A one-dimensional cluster A₃B₂ with contact forces

The real line holds three bosons A of mass 4 and two bosons B of mass 5. H = Σpᵢ²/2mᵢ + Σgᵢⱼδ(xᵢ − xⱼ) over ten pairs (ħ = 1), where g(AA) = −3, g(AB) = −2 and g(BB) = −1. Is A₃B₂ stable, and where is the bottom E of its spectrum?

Decimal bounds, including those on the margin of stability, are rounded outwards (lower ones down, upper ones up). Percentages come from the printed bounds.

A pair of reduced mass μ has the cusp exp(−κ|x|), with κ = −μg: κ(AA) = 3 × 2 = 6, κ(AB) = 2 × 20/9 = 40/9 and κ(BB) = 1 × 5/2 = 5/2. So A₂ is bound at −½ × 6 × 3 = −9, AB is bound at −½ × 40/9 × 2 = −40/9 and B₂ is bound at −½ × 5/2 × 1 = −5/4.

Hall–Post: the internal kinetic energy is the sum of the pairs' relative ones with weights (mᵢ + mⱼ)/22, and each weight divides that pair's energy. That gives E ≥ −3 × 9/(4/11) − 6 × (40/9)/(9/22) − (5/4)/(5/11) = −3839/27 ≥ −142.1852.

Barta: E is at least the least Hψ/ψ of any positive ψ. The product ψ of the ten cusps cancels every δ, and decays in each gap at the rate a = Σκ of the pairs spanning it. With vᵢ = −∂ᵢ ln ψ/mᵢ, the six orderings up to reflection have
ordering | a | v | Hψ/ψ = −Σ½mv² | probability
AAABB | 188/9, 268/9, 80/3, 95/6 | −47/9, −20/9, 7/9, 13/6, 19/6 | −4418/81 − 800/81 − 98/81 − 845/72 − 1805/72 = −11063/108 | 0.2095
AABAB | 188/9, 268/9, 167/6, 95/6 | −47/9, −20/9, 7/18, 3, 19/6 | −4418/81 − 800/81 − 245/648 − 18 − 1805/72 = −34949/324 | 0.2007
AABBA | 188/9, 268/9, 167/6, 188/9 | −47/9, −20/9, 7/18, 25/18, 47/9 | −4418/81 − 800/81 − 245/648 − 3125/648 − 4418/81 = −40229/324 | 0.1521
ABAAB | 188/9, 167/6, 167/6, 95/6 | −47/9, −25/18, 0, 3, 19/6 | −4418/81 − 3125/648 − 18 − 1805/72 = −11063/108 | 0.2147
ABABA | 188/9, 167/6, 167/6, 188/9 | −47/9, −25/18, 0, 25/18, 47/9 | −4418/81 − 3125/648 − 3125/648 − 4418/81 = −12823/108 | 0.0814
BAAAB | 95/6, 167/6, 167/6, 95/6 | −19/6, −3, 0, 3, 19/6 | −1805/72 − 18 − 18 − 1805/72 = −3101/36 | 0.1416
The least value, in AABBA, proves E ≥ −40229/324 ≥ −124.1636. The probabilities go as 1/Πa, halved for ABABA and BAAAB with no separate mirror image, and averaging with their unrounded values gives E ≤ −105.8486.

The v need not be a gradient. Squaring ∂ᵢ + mᵢvᵢ proves E ≥ −max Σ½mv² whenever the separation speeds of two neighbours, before and after their exchange, add up to at least −2g: 6 for AA, 4 for AB and 2 for BB. The optimum rounds to this, with v reversed and negated in mirror images.
ordering | v | Σ½mv²
AAABB | −5.29, −2.29, 0.71, 2.25, 3.25 | 106.5271
AABAB | −5.15, −2.15, 0.24, 2.7, 3.45 | 106.77025
AABBA | −4.99, −1.99, 0.42, 1.42, 4.67 | 106.8202
ABAAB | −5, −1.76, −0.15, 2.85, 3.6 | 106.434
ABABA | −4.84, −1.59, 0, 1.59, 4.84 | 106.3429
BAAAB | −3.76, −3, 0, 3, 3.76 | 106.688
In AAABB, for instance, AA has 2 × 3 = 6, AB has 1.54 + 2.46 = 4 with AABAB and BB has 2 × 1 = 2. Hence E ≥ −106.8202.

For an upper bound, let the rate in a gap depend freely on the two groups that it separates: a = 20.3 for A–A₂B₂, 17.2 for B–A₃B, 29.5 for A₂–AB₂, 28.4 for AB–A₂B and 27.4 for B₂–A₃.
ordering | probability | v | Σ½mv² | contacts Σga
AAABB | 0.2083 | −5.075, −2.3, 0.525, 2.04, 3.44 | 102.6 | −60.9 − 88.5 − 54.8 − 17.2 = −221.4
AABAB | 0.2010 | −5.075, −2.3, 0.22, 2.8, 3.44 | 107.5 | −60.9 − 59 − 56.8 − 34.4 = −211.1
AABBA | 0.1703 | −5.075, −2.3, 0.22, 1.62, 5.075 | 120.3 | −60.9 − 59 − 28.4 − 40.6 = −188.9
ABAAB | 0.2088 | −5.075, −1.62, 0, 2.8, 3.44 | 103.3 | −40.6 − 56.8 − 85.2 − 34.4 = −217
ABABA | 0.0884 | −5.075, −1.62, 0, 1.62, 5.075 | 116.1 | −40.6 − 56.8 − 56.8 − 40.6 = −194.8
BAAAB | 0.1232 | −3.44, −2.8, 0, 2.8, 3.44 | 90.53 | −34.4 − 85.2 − 85.2 − 34.4 = −239.2
The unrounded entries give E ≤ −106.2548, and sums of 3, 8 and 24 such functions, with identical particles told apart and then symmetrized, give −106.3106, −106.3893 and −106.4001 (4.9 s).

Against E ≤ −106.4001, relative gaps are 34% for Hall–Post, 17% for Barta and 0.20% for the unrounded v, whose bound is −106.6116 (20 ms). Uncertified, the optimum's multipliers (and the trial state) give probability 0.204 (0.207) to ABAAB, 0.205 (0.207) to AAABB and 0.201 (0.202) to AABAB, the trial state's three likeliest orderings, while ⟨δ⟩ is 10.37 (10.32) for AA, 9.31 (9.31) for AB and 8.13 (8.29) for BB.

The same bound on the fragments gives thresholds of at least −66.2694 for B + A₃B, at least −45.2268 for A + A₂B₂, −149/4 for B₂ + A₃, at least −27.9836 for AB + A₂B and at least −22.1069 for A₂ + AB₂. So A₃B₂ is stable, by at least 40.1307, or about 38% of |E|.